The mean repulsion in the lowest ³S° level of Fe²²⁺, from bounds on energies

Fe²²⁺ has four electrons around a clamped point nucleus of charge Z = 26. In the continuum, H = Σᵢ(pᵢ²/2 − 26/rᵢ) + Σᵢ<ⱼ 1/rᵢⱼ hartree. The sector ³S° has spin 1, L = 0 and odd parity, with multiplets at E₁ ≤ E₂ ≤ …. Enclose the mean of A = Σᵢ<ⱼ 1/rᵢⱼ in the exact state at E₁.

Bounds are rounded outwards (lower ones down, upper ones up), with the last percentage rounded down. Widths and that percentage come from the printed numbers.

Let E(s) be the lowest ³S° level of H + sA. Using the exact state as a trial function for it gives E(s) ≤ E₁ + s⟨A⟩. So an upper bound on E₁ and a lower bound on E(s) confine ⟨A⟩, from below if s > 0 and from above if s < 0. With 320 Gaussians exp(−Σ aᵢⱼ rᵢ·rⱼ) times u·(v × w), with u, v and w linear in the rᵢ, projected on ³S°, E₁ ≤ −560.39079. That state has ⟨A⟩ = 30.039, which isn't a bound. A separate calculation gives E₁ ≥ −560.393 and E₂ ≥ −521.919.

The free step is s = −1, where the sector begins with 1s2p³ at −591.5. It gives ⟨A⟩ ≤ 31.110. For comparison, unscreened orbitals (1s2p³) have, in Slater integrals, 3F⁰(1s,2p) + G¹(1s,2p)/3 + 3F⁰(2p,2p) − 3F²(2p,2p)/5 = (59/81 + 112/6561 + 279/512 − 27/512)Z ≈ 1.2377Z = 32.180.

Smaller steps need Temple's inequality, and so a lower bound ρ on the second level of H + sA. For s > 0, A ≥ 0 lets ρ stay at −521.919. For s < 0, H + sA = (1 − |s|)H + |s|(H − A), so ρ = −521.919(1 − |s|) − 591.5|s| will do. We reoptimize the Gaussians for each s, and use the form of the inequality that weights the residual by inverse kinetic energy, in ball arithmetic. The sixth column is the width of E(s)'s enclosure divided by the size of s.
s | ρ | E(s) ≤ | E(s) ≥ | ⟨A⟩ | width per step | seconds
−0.3 | −542.794 | −569.49889 | −569.50088 | ≤ 30.367 | 0.0066 | 230
−0.1 | −528.878 | −563.40544 | −563.40722 | ≤ 30.165 | 0.018 | 240
−0.03 | −524.007 | −561.29294 | −561.29470 | ≤ 30.1304 | 0.059 | 220
0.03 | −521.919 | −559.49057 | −559.49241 | ≥ 29.9460 | 0.061 | 230
0.1 | −521.919 | −557.39754 | −557.39954 | ≥ 29.912 | 0.020 | 230
0.3 | −521.919 | −551.47519 | −551.47802 | ≥ 29.709 | 0.0094 | 230

The best steps are 0.03 and −0.03, so 29.9460 ≤ ⟨A⟩ ≤ 30.1304, a width of 0.61% of 30.039. At s = 0 the same inequality gives E₁ ≥ −560.39256, a width of only 0.0018. The upper bounds at s = 0 and ±0.3 bend as −1.1s², so a step costs about 1.1|s| + 0.0018/|s|. That is least at |s| = 0.040, where the two sides add up to 0.18, against the actual 0.18.

With −560.39256 ≤ E₁ ≤ −560.39079, the virial theorem 2E₁ = ⟨A⟩ − 26⟨Σ1/rᵢ⟩ puts ⟨Σ1/rᵢ⟩ in [44.2587, 44.2660], against 45.50 without repulsion. By Jensen's inequality the mean distance between two electrons is at least 6/30.1304 ≥ 0.199, and the trial state's is 0.256. The unscreened 32.180 is at least 6.8% too high.